Temple–Kato bounds from the top down for a quadratic-plus-quartic potential in three dimensions

(a) A particle in three dimensions has H = −∇² + V with V = r⁴/2 − r² (ħ²/2m = 1). E₀ < E₁ < … are its levels among radial states. Starting from a crude lower bound on E₂, enclose E₁ and then E₀.
(b) E₀ < E₁ < … are its levels with angular momentum ℓ = 1. The rest is as in (a).

Bounds are rounded outwards (lower ones down, upper ones up). Gaps and percentages come from the rounded numbers as printed.

(a) Here ∇²ψ = ψ″ + 2ψ′/r, with weight r².

The harmonic potential V₀ = 9r²/4 has levels eₙ = (3/2)(4n + 3). Since
  V − V₀ + 16/3 = r⁴/2 − 13r²/4 + 16/3 = (1/2)(r² − 13/4)² + 5/96 ≥ 0
min–max gives E₂ ≥ 33/2 − 16/3 = 67/6.

Write η for a state's mean energy and σ² for its variance. For χ = (r² − 1)φ with φ = e^(−3r²/4), (H − 7)χ = (r⁶/2 − 15r⁴/4 + 27r²/4 − 7/2)φ. Averaging over the normalized φ², ⟨rⁿ⁺²⟩/⟨rⁿ⟩ = (n + 3)/3, so ⟨r²⟩ = 1, ⟨r⁴⟩ = 5/3, ⟨r⁶⟩ = 35/9, ⟨r⁸⟩ = 35/3, ⟨r¹⁰⟩ = 385/9 and ⟨r¹²⟩ = 5005/27. Then
  ‖χ‖² = ⟨r⁴ − 2r² + 1⟩ = 5/3 − 2 + 1 = 2/3
  (χ, (H − 7)χ) = ⟨r⁸/2 − 17r⁶/4 + 21r⁴/2 − 41r²/4 + 7/2⟩ = 35/6 − 595/36 + 35/2 − 41/4 + 7/2 = 1/18
  ‖(H − 7)χ‖² = ⟨r¹²/4 − 15r¹⁰/4 + 333r⁸/16 − 433r⁶/8 + 1149r⁴/16 − 189r²/4 + 49/4⟩ = 5005/108 − 1925/12 + 3885/16 − 15155/72 + 1915/16 − 189/4 + 49/4 = 635/216
so η₁ = 7 + (1/18)/(2/3) = 85/12 and σ₁² = (635/216)/(2/3) − (1/12)² = 317/72. As (H − E₁)(H − 67/6) ≥ 0, E₁ ≥ 85/12 − (317/72)/(67/6 − 85/12) = 1177/196 > 6.005.

Now E₁ ≥ 6 serves in Temple's inequality for the lowest level. For ψ = φ = e^(−5r²/8), (H − 15/4)ψ = (r⁴/2 − 41r²/16)φ. Averaging over the normalized φ², ⟨rⁿ⁺²⟩/⟨rⁿ⟩ = 2(n + 3)/5, so ⟨r²⟩ = 6/5, ⟨r⁴⟩ = 12/5, ⟨r⁶⟩ = 168/25 and ⟨r⁸⟩ = 3024/125. Then
  (ψ, (H − 15/4)ψ) = ⟨r⁴/2 − 41r²/16⟩ = 6/5 − 123/40 = −15/8
  ‖(H − 15/4)ψ‖² = ⟨r⁸/4 − 41r⁶/16 + 1681r⁴/256⟩ = 756/125 − 861/50 + 5043/320 = 36699/8000
so η = 15/4 − 15/8 = 15/8 and σ² = 36699/8000 − (15/8)² = 4287/4000. Thus E₀ ≥ 15/8 − (4287/4000)/(6 − 15/8) = 17767/11000 > 1.615.

Since E₀ ≤ 15/8, also (H − 15/8)(H − E₁) ≥ 0, and χ gives Kato's E₁ ≤ 85/12 + (317/72)/(85/12 − 15/8) = 11893/1500 < 7.929.

So 1.615 ≤ E₀ ≤ 1.875, a gap of 12% of the zero-point energy (2.24). Numerically (uncertified) E₀ ≈ 1.7445. On the same scale the lower bound misses it by 5.8%, and the upper by 5.8%. The interval 6.005 ≤ E₁ ≤ 7.929, around the numerical 7.1822, is 35% of the numerical spacing. Note that η₁ ≈ 7.0833 lies below E₁, so it is no upper bound.

(b) Writing ψ = rYf(r), with Y a spherical harmonic, makes f a radial function in 5 dimensions, with ∇²f = f″ + 4f′/r and weight r⁴.

The harmonic potential V₀ = 9r²/4 has levels eₙ = (3/2)(4n + 5). Since
  V − V₀ + 16/3 = r⁴/2 − 13r²/4 + 16/3 = (1/2)(r² − 13/4)² + 5/96 ≥ 0
min–max gives E₂ ≥ 39/2 − 16/3 = 85/6.

For χ = (r² − 2)φ with φ = e^(−3r²/4), (H − 10)χ = (r⁶/2 − 17r⁴/4 + 10r² − 5)φ. Averaging over the normalized φ², ⟨rⁿ⁺²⟩/⟨rⁿ⟩ = (n + 5)/3, so ⟨r²⟩ = 5/3, ⟨r⁴⟩ = 35/9, ⟨r⁶⟩ = 35/3, ⟨r⁸⟩ = 385/9, ⟨r¹⁰⟩ = 5005/27 and ⟨r¹²⟩ = 25025/27. Then
  ‖χ‖² = ⟨r⁴ − 4r² + 4⟩ = 35/9 − 20/3 + 4 = 11/9
  (χ, (H − 10)χ) = ⟨r⁸/2 − 21r⁶/4 + 37r⁴/2 − 25r² + 10⟩ = 385/18 − 245/4 + 1295/18 − 125/3 + 10 = 5/12
  ‖(H − 10)χ‖² = ⟨r¹²/4 − 17r¹⁰/4 + 449r⁸/16 − 90r⁶ + 285r⁴/2 − 100r² + 25⟩ = 25025/108 − 85085/108 + 172865/144 − 1050 + 3325/6 − 500/3 + 25 = 985/144
so η₁ = 10 + (5/12)/(11/9) = 455/44 and σ₁² = (985/144)/(11/9) − (15/44)² = 5305/968. As (H − E₁)(H − 85/6) ≥ 0, E₁ ≥ 455/44 − (5305/968)/(85/6 − 455/44) = 3599/404 > 8.90.

Now E₁ ≥ 35/4 serves in Temple's inequality for the lowest level. For f = φ = e^(−3r²/4), (H − 15/2)f = (r⁴/2 − 13r²/4)φ. With the same moments,
  (f, (H − 15/2)f) = ⟨r⁴/2 − 13r²/4⟩ = 35/18 − 65/12 = −125/36
  ‖(H − 15/2)f‖² = ⟨r⁸/4 − 13r⁶/4 + 169r⁴/16⟩ = 385/36 − 455/12 + 5915/144 = 665/48
so η = 15/2 − 125/36 = 145/36 and σ² = 665/48 − (125/36)² = 1165/648. Thus E₀ ≥ 145/36 − (1165/648)/(35/4 − 145/36) = 62/17 > 3.64.

Since E₀ ≤ 145/36, also (H − 145/36)(H − E₁) ≥ 0, and χ gives Kato's E₁ ≤ 455/44 + (5305/968)/(455/44 − 145/36) = 11209/1000 < 11.21.

So 3.64 ≤ E₀ ≤ 4.03, a gap of 9.0% of the height above the bottom of the well (4.31). Numerically (uncertified) E₀ ≈ 3.813. On the same scale the lower bound misses it by 4.0%, and the upper by 5.0%. The interval 8.90 ≤ E₁ ≤ 11.21, around the numerical 10.246, is 36% of the numerical spacing.